A one-particle bond with moving nuclei: (d, d, π⁻)

With rounded mass ratios and Coulomb forces alone, (d, d, π⁻) has masses 13.4, 13.4 and 1 and charges 1, 1 and −1. In the 3D continuum (ħ = 1),
H = 5p₁²/134 + 5p₂²/134 + p₃²/2 + 1/r₁₂ − 1/r₁₃ − 1/r₂₃.
E is the bottom of the spectrum at zero total momentum, with no exchange symmetry imposed.

Final and intermediate bounds are rounded outwards (lower ones down, upper ones up) unless uncertified, with their coefficients and those of P rounded in the safe direction. The gap comes from the printed bounds.

1. Trial states. Any state's mean energy bounds E from above. With R = r₁₂, take ψ² = Rⁿ exp(−r₁₃ − r₂₃ − (b − 1)R). Integrating out particle 3 leaves R the weight (3 + 3R + R²)Rⁿ⁺²e^(−bR), and a factor 1/r₁₃ replaces the bracket by 3 + 3R. Below, the integrals are in units of n!/bⁿ⁺¹. By parts, ψ = e^(−F) has ⟨pᵢ²⟩ = ⟨∇ᵢ²F⟩/2. With ⟨1/r₂₃⟩ = ⟨1/r₁₃⟩, that gives ⟨p₃²⟩ = ⟨1/r₁₃⟩ and ⟨p₁²⟩ = ⟨p₂²⟩ = ⟨2/r₁₃ + 2(b − 1)/R − n/R²⟩/4. The kinetic energy is T = (36/67)⟨1/r₁₃⟩ + (2(b − 1)⟨1/R⟩ − n⟨1/R²⟩)/53.6, and the net attraction is V = 2⟨1/r₁₃⟩ − ⟨1/R⟩. The best dilation gives −V²/(4T). A scan up to n = 24 suggests the last of these:
n = 0, b = 1.1: the norm is 6/1.1² + 18/1.1³ + 24/1.1⁴ ≈ 34.87467, and ⟨1/r₁₃⟩ ≈ (6/1.1² + 18/1.1³)/34.87467 ≈ 0.529965 and ⟨1/R⟩ ≈ (3/1.1 + 6/1.1² + 6/1.1³)/34.87467 ≈ 0.349647.
So T ≤ 0.28607, V ≥ 0.71028 and E ≤ −0.71028²/(4·0.28607) ≤ −0.4408.
n = 2, b = 1.8: the norm is 36/1.8² + 180/1.8³ + 360/1.8⁴ ≈ 76.26886, and ⟨1/r₁₃⟩ ≈ (36/1.8² + 180/1.8³)/76.26886 ≈ 0.550360, ⟨1/R⟩ ≈ (9/1.8 + 36/1.8² + 60/1.8³)/76.26886 ≈ 0.346133 and ⟨1/R²⟩ ≈ (3 + 9/1.8 + 12/1.8²)/76.26886 ≈ 0.153453.
So T ≤ 0.30033, V ≥ 0.75458 and E ≤ −0.75458²/(4·0.30033) ≤ −0.4739.
n = 6, b = 3.2: the norm is 168/3.2² + 1512/3.2³ + 5040/3.2⁴ ≈ 110.614, and ⟨1/r₁₃⟩ ≈ (168/3.2² + 1512/3.2³)/110.614 ≈ 0.56547, ⟨1/R⟩ ≈ (21/3.2 + 168/3.2² + 504/3.2³)/110.614 ≈ 0.34670 and ⟨1/R²⟩ ≈ (3 + 21/3.2 + 56/3.2²)/110.614 ≈ 0.13589.
So T ≤ 0.31709, V ≥ 0.78424 and E ≤ −0.78424²/(4·0.31709) ≤ −0.4849.

2. Fixed nuclei, from below. Dropping p₁² and p₂² can only lower E (Brattsev and Epstein). With r₁ and r₂ for r₁₃ and r₂₃, E is at least the least value of ε + 1/R, where ε is the lowest level of h = −∇²/2 − 1/r₁ − 1/r₂ with centres R apart. Put ξ = (r₁ + r₂)/R, η = (r₂ − r₁)/R, x = η² and ψ = (ξ + c)^σ·e^(−pξ)P(x), with σ = 2R/(2p) − 1. Then hψ/ψ + 2p²/R² = (GP/P − f)/(2r₁r₂), where y = 1/(ξ + c),
f = σ[2pc + σ + 1 − 2(p(c² − 1) + cσ)y + (σ − 1)(c² − 1)y²] and GP = (1 − x)(p²P − 2P′ − 4xP″) + 4xP′.
By Barta's inequality, P > 0 and GP ≥ P·max f prove that h is at least −2p²/R². P comes from the power series, and a polynomial is nonnegative on [0, 1] if its coefficients' running sums are.
R = 1.6, p = 1.25: σ = 3.2/2.5 − 1 = 0.28, and c = 0.9 gives f ≤ 0.989 − 0.008y + 0.039y² ≤ 0.996 for 0 < y ≤ 1/1.9. P = 1 + 0.283x + 0.024x² has GP − 0.996P = 0.0005 + 0.0078195x + 0.0514085x² − 0.0375x³ ≥ 0. So R²ε ≥ −3.125.
R = 3.6, p = 2.35: σ = 7.2/4.7 − 1 ≈ 0.53191, and c = 0.9 gives f ≤ 3.065 − 0.034y + 0.048y² ≤ 3.065 for 0 < y ≤ 1/1.9. P = 1 + 1.22x + 0.4x² has GP − 3.065P = 0.0175 − 0.00435x + 2.24555x² − 2.209x³ ≥ 0. So R²ε ≥ −11.045.
R = 8.5, p = 4.78: σ = 17/9.56 − 1 ≈ 0.77824, and c = 0.9 gives f ≤ 8.080 + 0.324y + 0.033y² ≤ 8.260 for 0 < y ≤ 1/1.9. P = 1 + 7.29x + 10.6x² + 6.67x³ + 2.41x⁴ has GP − 8.260P = 0.0084 + 0.041036x − 0.027796x² + 0.291588x³ + 56.279216x⁴ − 55.064644x⁵ ≥ 0. So R²ε ≥ −45.6968.

3. Between those distances. R²ε is concave, since in units of R the operator R²h is linear in R. So it lies above its chords, and for U = ε + 1/R:
R ≤ 0.73: the united atom gives R²ε ≥ −2R², and U ≥ −0.631.
0.73 to 1.6: R²ε ≥ 0.662 − 2.367R, so U ≥ 0.662/R² − 1.367/R ≥ −0.706, with the minimum at R ≈ 0.969.
1.6 to 3.6: R²ε ≥ 3.211 − 3.96R, so U ≥ 3.211/R² − 2.96/R ≥ −0.683, with the minimum at R ≈ 2.17.
3.6 to 8.5: R²ε ≥ 14.414 − 7.072R, so U ≥ 14.414/R² − 6.072/R ≥ −0.640, with the minimum at R ≈ 4.75.
R ≥ 8.5: ε rises with R (Lieb and Simon), so U ≥ −45.6968/8.5² ≥ −0.633.
So E ≥ −0.706.

Result: −0.706 ≤ E ≤ −0.4849. The gap is 45.6% of the trial state's total binding, 0.4849. The continuum starts with the atom of particles 1 and 3, at −(67/72)·1²/2 = −67/144. So the system is bound by at least 0.0196, which the state with n = 0 fails to prove. The exact fixed-nucleus curve, which guided each R and p, would give −0.603 as the lower bound (uncertified).